A one-dimensional cluster A₃B with contact forces

The real line holds three bosons A of mass 1 and one particle B of mass 5. H = Σpᵢ²/2mᵢ + Σgᵢⱼδ(xᵢ − xⱼ) over six pairs (ħ = 1), where g(AA) = −1 and g(AB) = −4. Is A₃B stable, and where is the bottom E of its spectrum?

Decimal bounds, including those on the margin of stability, are rounded outwards (lower ones down, upper ones up). Percentages come from the printed bounds.

A pair of reduced mass μ has the cusp exp(−κ|x|), with κ = −μg: κ(AA) = 1 × 1/2 = 1/2 and κ(AB) = 4 × 5/6 = 10/3. So A₂ is bound at −½ × 1/2 × 1 = −1/4 and AB is bound at −½ × 10/3 × 4 = −20/3.

Hall–Post: the internal kinetic energy is the sum of the pairs' relative ones with weights (mᵢ + mⱼ)/8, and each weight divides that pair's energy. That gives E ≥ −3 × (1/4)/(1/4) − 3 × (20/3)/(3/4) = −89/3 ≥ −29.6667.

Barta: E is at least the least Hψ/ψ of any positive ψ. The product ψ of the six cusps cancels every δ, and decays in each gap at the rate a = Σκ of the pairs spanning it. With vᵢ = −∂ᵢ ln ψ/mᵢ, the two orderings up to reflection have
ordering | a | v | Hψ/ψ = −Σ½mv² | probability
AAAB | 13/3, 23/3, 10 | −13/3, −10/3, −7/3, 2 | −169/18 − 50/9 − 49/18 − 10 = −83/3 | 13/43
AABA | 13/3, 23/3, 13/3 | −13/3, −10/3, 2/3, 13/3 | −169/18 − 50/9 − 10/9 − 169/18 = −229/9 | 30/43
The least value, in AAAB, proves E ≥ −83/3 ≥ −27.6667. The probabilities go as 1/Πa, and averaging gives E ≤ −1123/43 ≤ −26.1162.

The v need not be a gradient. Squaring ∂ᵢ + mᵢvᵢ proves E ≥ −max Σ½mv² whenever the separation speeds of two neighbours, before and after their exchange, add up to at least −2g: 2 for AA and 8 for AB. The optimum rounds to this, with v reversed and negated in mirror images.
ordering | v | Σ½mv²
AAAB | −4.24, −3.24, −2.24, 1.94 | 26.1554
AABA | −4.35, −3.35, 0.65, 4.47 | 26.1192
In AABA, for instance, AA has 2 × 1 = 2, AB has 4 + 4 = 8 with ABAA and BA has 3.82 + 4.18 = 8 with AAAB. Hence E ≥ −26.1554.

For an upper bound, let the rate in a gap depend freely on the two groups that it separates: a = 4.4 for A–A₂B, 9.9 for B–A₃ and 7.7 for A₂–AB.
ordering | probability | v | Σ½mv² | contacts Σga
AAAB | 0.3077 | −4.4, −3.3, −2.2, 1.98 | 27.35 | −4.4 − 7.7 − 39.6 = −51.7
AABA | 0.6923 | −4.4, −3.3, 0.66, 4.4 | 25.89 | −4.4 − 30.8 − 17.6 = −52.8
The unrounded entries give E ≤ −26.1207, and sums of 3, 8 and 24 such functions, with identical particles told apart and then symmetrized, give −26.1238, −26.1246 and −26.1250 (0.53 s).

Against E ≤ −26.1250, relative gaps are 14% for Hall–Post, 5.9% for Barta and 0.021% for the unrounded v, whose bound is −26.1306 (5 ms). Uncertified, the optimum's multipliers (and the trial state) give probability 0.685 (0.690) to AABA and 0.315 (0.310) to AAAB, while ⟨δ⟩ is 2.22 (2.24) for AA and 3.80 (3.80) for AB.

The same bound on the fragments gives thresholds of at least −15.2939 for A + A₂B, −83/12 for A₂ + AB and −1 for B + A₃. So A₃B is stable, by at least 10.8311, or about 41% of |E|.